A particle in a polyiamond of 30 triangles

▲A ▼B ·· ·· ·· ·· ·· ··
▼C ▲D ▼E ▲F ▼G ▲H ▼I ··
▲J ▼K ▲L ▼M ▲N ▼O ▲P ▼Q
▼R ▲S ▼T ▲U ▼V ▲W ▼X ▲Y
·· ▼Z ·· ▼a ▲b ▼c ·· ▼d

These equilateral triangles of side 1 are joined along their common edges. Bound the lowest eigenvalue λ₁ of the continuum −∇² with hard walls. Where is the particle?

Bounds are rounded outwards (lower ones down, upper ones up), and the tabulated levels μ are rounded down. Gaps come from the printed bounds.

The area is 15√3/2, so Faber–Krahn gives λ₁ ≥ 1.398. Along the three lattice directions, chord lengths ℓ are at most (5, 4, 4) in L, T and U; (4, 4, 4) in F, G, H, M, N, O and V; (5, 4, 3) in D and K. Each chord costs at least π²/ℓ², |∇ψ|² is 2/3 of the three squared derivatives' sum, and no triangle, listed or not, has a smaller Σ1/ℓ² than the first, so λ₁ ≥ (2π²/3)(1/25 + 1/16 + 1/16) ≥ 1.085.

Crouzeix–Raviart functions are linear on each triangle and match only at edge midpoints. Their lowest level μ obeys μu = 16u − 4s, where s sums u over the other edges of an edge's two triangles. By Collatz–Wielandt, the largest s/u for any positive u on the 35 inner edges bounds μ from below:

edge | u | s | s/u ≤
AB | 3 | 8 | 2.667
AC | 8 | 3 + 24 = 27 | 3.375
CD | 24 | 8 + 32 + 46 = 86 | 3.584
DE | 32 | 24 + 46 + 43 = 113 | 3.532
DK | 46 | 24 + 32 + 38 + 72 = 166 | 3.609
EF | 43 | 32 + 44 + 77 = 153 | 3.559
FG | 44 | 43 + 77 + 38 = 158 | 3.591
FM | 77 | 43 + 44 + 92 + 99 = 278 | 3.611
GH | 38 | 44 + 28 + 62 = 134 | 3.527
HI | 28 | 38 + 62 = 100 | 3.572
HO | 62 | 38 + 28 + 90 + 66 = 222 | 3.581
JK | 38 | 46 + 19 + 72 = 137 | 3.606
JR | 19 | 38 + 29 = 67 | 3.527
KL | 72 | 46 + 38 + 92 + 84 = 260 | 3.612
LM | 92 | 77 + 72 + 84 + 99 = 332 | 3.609
LT | 84 | 72 + 92 + 60 + 78 = 302 | 3.596
MN | 99 | 77 + 92 + 90 + 98 = 357 | 3.607
NO | 90 | 62 + 99 + 98 + 66 = 325 | 3.612
NV | 98 | 99 + 90 + 85 + 79 = 353 | 3.603
OP | 66 | 62 + 90 + 33 + 53 = 238 | 3.607
PQ | 33 | 66 + 53 = 119 | 3.607
PX | 53 | 66 + 33 + 58 + 34 = 191 | 3.604
RS | 29 | 19 + 60 + 25 = 104 | 3.587
ST | 60 | 84 + 29 + 25 + 78 = 216 | 3.600
SZ | 25 | 29 + 60 = 89 | 3.560
TU | 78 | 84 + 60 + 85 + 51 = 280 | 3.590
UV | 85 | 98 + 78 + 51 + 79 = 306 | 3.600
Ua | 51 | 78 + 85 + 20 = 183 | 3.589
VW | 79 | 98 + 85 + 58 + 43 = 284 | 3.595
WX | 58 | 53 + 79 + 43 + 34 = 209 | 3.604
Wc | 43 | 79 + 58 + 18 = 155 | 3.605
XY | 34 | 53 + 58 + 10 = 121 | 3.559
Yd | 10 | 34 | 3.400
ab | 20 | 51 + 18 = 69 | 3.450
bc | 18 | 43 + 20 = 63 | 3.500

So μ ≥ 16 − 4×65/18 = 14/9, from KL and NO. Liu's bound 1/λ₁ ≤ 1/μ + (0.1893h)² allows for what such functions miss on triangles of side h. With h = 1 it gives λ₁ ≥ 1.473. From above, take a continuous piecewise linear ψ with these values on the lattice with h = 1/2, where dots lie on the wall:

     ·   ·   ·
   ·   0   ·
 ·   1   ·   ·   ·   ·   ·   ·   ·
   ·   3   6   9   9   7   3   ·
     ·   8  14  16  15  10   ·   ·   ·
   ·   7  14  19  20  17  10   3   ·
 ·   4  11  16  20  19  15   8   ·
   ·   5   9  13  16  14   9   3   ·
     ·   3   ·   8  10   7   ·   1   ·
       ·   ·   ·   4   4   ·   ·   ·
         ·       ·   ·   ·       ·

With Σψ² = 5026 and Σψψ′ = 13251 over neighbouring pairs, λ₁ ≤ 32(15078 − 13251)/(15078 + 13251) ≤ 2.064. On finer meshes, the same two methods give:

h | edges | μ | lower | upper | gap/upper | time
1/2 | 160 | 1.777 | 1.749 | 2.055 | 15% | 20 ms
1/4 | 680 | 1.845 | 1.837 | 1.950 | 5.8% | 30 ms
1/8 | 2800 | 1.872 | 1.870 | 1.915 | 2.3% | 80 ms
1/16 | 11360 | 1.884 | 1.883 | 1.902 | 1.0% | 0.9 s (also bounding λ₂ to λ₅)

Given λ₂ ≥ 4.09 from the last mesh, Lehmann–Goerisch with 2913 quartic functions narrows this to 1.892246 ≤ λ₁ ≤ 1.892319.

From the largest down, the probabilities in the best trial state, and in brackets those of the Crouzeix–Raviart eigenvector at h = 1 (both uncertified), are N 13.5% (12.4%), M 12.8% (11.0%), V 11.1% (10.3%), L 10.6% (9.4%), T 7.1% (7.4%), U 6.8% (7.0%), O 6.5% (7.3%), F 5.1% (4.3%), W 4.6% (5.1%), K 4.1% (3.9%), P 2.5% (3.7%), X 2.3% (3.3%) and the other 18 together 13.0% (14.9%).